Relaxation rate of a birth–death process with cooperatively repressed production

A count n = 0, 1, 2, … rises by one at rate b(n) = 100/(n² + 4) (cooperatively repressed production) and falls by one at rate d(n) = 0.1n(n − 1) + n/(n + 3) (pairwise competition + Michaelis–Menten removal). Bound the generator's gap Δ, with no cut-off on n.

Bounds are rounded outwards (lower ones down, upper ones up), and the constant B in Hardy's inequality is rounded up. Percentages come from the printed bounds.

For any observable f, the differences f(n+1) − f(n) decay under a tridiagonal matrix whose row n is −d(n), a(n) = b(n) + d(n+1), −b(n+1). Constants drop out, so its lowest level is Δ. A positive trial vector with successive ratios v(n) gives Chen's Barta-type bound Δ ≥ inf κ(n), κ = a(n) − d(n)/v(n−1) − b(n+1)v(n).
With v = 1, κ = (n⁷ + 9n⁶ + 35n⁵ + 110n⁴ + 1214n³ + 7871n² + 15860n + 6300)/[5(n + 4)(n + 3)(n² + 4)(n² + 2n + 5)], and runs 5.25, 7.85, 69/13, 3.36, 2.41, 1.99, 1.85, 1.84, 1.92, 2.03, …. Its least value is at n = 7, so Δ ≥ 1.84.
With v = 9/8, κ = (n⁸ + 26n⁷ + 198n⁶ + 750n⁵ + 1114n⁴ + 14469n³ + 124202n² + 254540n + 59400)/[90(n + 4)(n + 3)(n² + 4)(n² + 2n + 5)], and runs 2.75, 6.315, 4.413, 2.861, 2.171, 1.969, 2.018, 2.204, …. Its least value is at n = 5, so Δ ≥ 1.96.

From π(n+1)/π(n) = b(n)/d(n+1), the equilibrium π runs 9.8×10⁻⁷, 0.000098, 0.0033, 0.037, 0.162, 0.308, 0.289, 0.148, 0.044, 0.0081, …, with median 5. Hardy's inequality gives Δ ≥ 1/(4B), where B is the largest product of a tail's probability and the resistance Σ1/(πb) between it and the median. From the unrounded π, the largest on each side are 0.202 × 1.24 for n ≤ 4 and 0.201 × 2.32 for n ≥ 7. So Δ ≥ 1/(4 × 0.467) ≥ 0.535.

To force κ ≥ x, take p(n) = b(n+1)v(n) from the pivots p(n) = a(n) − x − b(n)d(n)/p(n−1). Long values of b, d and a are shown to five digits, but used unrounded:
n | b | d | a | p at x = 2.12, rounded down | at 2.13, up
0 | 25 | 0 | 25.25 | 23.13 | 23.12
1 | 20 | 0.25 | 20.6 | 18.26 | 18.26
2 | 12.5 | 0.6 | 13.6 | 11.06 | 11.06
3 | 100/13 | 1.1 | 4306/455 | 6.578 | 6.569
4 | 5 | 62/35 | 7.625 | 4.158 | 4.147
5 | 100/29 | 2.625 | 619/87 | 2.818 | 2.803
6 | 2.5 | 11/3 | 7.4 | 2.027 | 2
7 | 100/53 | 4.9 | 8.2141 | 1.532 | 1.462
8 | 25/17 | 348/55 | 3203/340 | 1.226 | 0.9262
9 | 20/17 | 7.95 | 2419/221 | 1.196 | −1.282
10 | 25/26 | 127/13 | 1160/91 | – | –
As p(9) ≥ b(10), continue with v = 1. Then κ(10 + j) − 2.12 ≥ (5j⁷ + 342j⁶ + 9718j⁵ + 146595j⁴ + 1236835j³ + 5557653j² + 10849352j + 3432000)/[25(j + 14)(j + 13)(j² + 20j + 104)(j² + 22j + 125)] ≥ 0, so Δ ≥ 2.12. The pivot −1.282 shows that a finite block has a level at or below 2.13, so Δ ≤ 2.13.

The same two tests, with x optimized:
pivots kept | tail v | Δ ≥ | Δ ≤ | width over the best upper bound | seconds
2 | 11/10 | 1.97 | 19.7 | 836% | 0.3
3 | 11/10 | 1.97 | 12.7 | 506% | 0.3
5 | 11/10 | 1.97 | 5.02 | 144% | 0.4
7 | 11/10 | 2.103 | 2.63 | 25% | 0.4
9 | 51/50 | 2.12116 | 2.153 | 1.5% | 0.3
10 | 1 | 2.12150 | 2.1256 | 0.19% | 0.3
12 | 1 | 2.12153 | 2.12156 | 0.0014% | 0.3

So 2.12153 ≤ Δ ≤ 2.12156, a width of 0.0014% of the upper bound. Hardy reaches 25% of that bound, and v = 9/8 reaches 92%. The test function n has ⟨b⟩/Var n ≈ 3.275/1.517, about 1.02 times that bound (uncertified).